Bosons with pair hopping on the face-centred cubic lattice at filling 1

Each site of the infinite face-centred cubic lattice holds any number of bosons, n = b†b. A site has 12 neighbours.
H = −Σ_⟨ij⟩ K_ij + Σ u_i, with K_ij = b_i†b_j + 2b_i†²b_j² + h.c. and u = 50n(n − 1).
Bound e, the lowest energy per site at mean density ⟨n⟩ = 1.

Bounds and percentage ranges are rounded outwards (lower ends down, upper ends up), and the tail's coefficients down. Gaps and other percentages come from the printed numbers.

Anderson's bound writes H as a sum of overlapping cluster Hamiltonians h, each at least its lowest level. A chemical potential handles the density: replacing u by v = u − 3n shifts e by −3. Each h conserves N = Σ n, so small N can be diagonalized (levels at or near the minimum are rounded down, to certified floors). For the tail of large N, h is bounded by a sum of one-site floors, since K_ij ≤ κ_i + κ_j with κ = −n + 2n².
A bond has h = −K₁₂ + (1/12)(v₁ + v₂). On |1, 1⟩, |2, 0⟩ (symmetrized) it is [−1/2, −2; −2, 23/6]. For N = 0…2 the lowest levels are 0, −1.25, −1.282. For whole n the floor is (13/6)n² − (41/12)n ≥ 3n − 4.25 on each end, so h ≥ 3N − 8.5, which is at least 0.5 from N = 3 on. So e ≥ 3 + 6 × (−1.282) ≥ −4.692.

For the star of bonds around a site, let h be 0.65u − 26.7n at the centre, plus the mean of 0.35u − 4.03n − 6K over its 12 neighbours. For N = 0…15 the lowest levels are 0, −26.813, −27.441, −28.037, −28.597, −29.12, −29.599, −30.031, −30.409, −30.728, −30.98, −31.157, −31.2485, −31.2478, −29.828, −28.569, and none is below −27.327 from there to N = 35. For whole n the floor is 20.5n² − 53.2n ≥ n − 33.7 on the centre and (11/24)n² − 1.2942n ≥ n − 2.7576 on each of 12 tips, so h ≥ N − 66.7912, which is at least −30.7912 from N = 36 on. The stars add up to H with u replaced by u − 30.73n, so e ≥ 30.73 − 31.2485 ≥ −0.519.

Trial states bound e from above. The best Gutzwiller product of one-site states that was found has n = 1. On-site energy 0 and hopping 0 give e ≤ 0.000. Products of clusters of 2 sites, holding 1/12 of the bonds, give −0.020. Those of 3 sites, holding 1/6 of the bonds, give −0.043. Those of 4 sites, holding 1/4 of the bonds, give −0.067. A pair gas starts from n = 1 everywhere, with energy 0. Exciting a bond to (|2, 0⟩ + |0, 2⟩)/√2 costs Δ = 100, with matrix element τ = 2. Let ψ be the square root of a distribution that excites disjoint bonds with weight y² each, y = 0.02. As ψ ≥ 0 and no off-diagonal element of H is positive, other hops can be dropped, and a bond that is excited with probability w adds at most w(Δ − 2τ/y). The monomer–dimer recursion gives w ≥ 0.0003963. With 6 bonds per site that adds at most −0.237, so e ≤ −0.237.

In the table, a cluster's bonds first have equal weights within a class, each with its share of its ends. Then each u, n and bond gets its own weight. The chemical potential is optimized for every entry. Sectors up to the listed N are certified one by one, on symmetric states, which hold the lowest level by Perron–Frobenius. A 4-clique is four mutually bonded sites, and also counts as two triangles on one bond. An asterisk means that the tail's floor is reached, so a higher N could do better. Gaps from the reweighted bounds to −0.237 are relative to T = 0.476, the size of the retained hopping energy in the pair gas.
clusters | sites | N ≤ | states in the largest sector | e ≥ (equal) | e ≥ (reweighted) | gap | seconds
bonds | 2 | 24 | 13 | −4.692 | −4.692 | 936% | 0.07
triangles | 3 | 6 | 7 | −2.923 | −2.923 | 564% | 0.03
4-cliques | 4 | 8 | 15 | −2.085 | −2.085 | 388% | 0.04
two triangles on one bond | 4, 4, 4 | 8 | 55 | −2.151 | −2.088 | 389% | 1
stars | 13 | 35 | 62458 | −0.645 | −0.518* | 59% | 140

For the stars, leaving the weights of n or of u unoptimized gives −0.605 or −0.645. With all weights free, also making equivalent sites agree on every P(n) up to n = 4 gives −0.503. Thus −0.503 ≤ e ≤ −0.237, and the Gutzwiller bound is too high by 49% to 106% of T.

With the hopping scaled by s, using reweighted 4-cliques:
s | e ≥ | Gutzwiller e ≤ | its largest |⟨b⟩|
1/4 | −0.068 | 0.000 | 0
1/2 | −0.315 | 0.000 | 0
3/4 | −0.875 | 0.000 | 0
5/4 | −4.685 | −0.642 | 0.83
As e is concave in s, the true hopping energy at s = 1 is at least (−4.685 + 0.237)/0.25 = −17.792 and at most (−0.237 + 0.068)/0.75 < −0.225.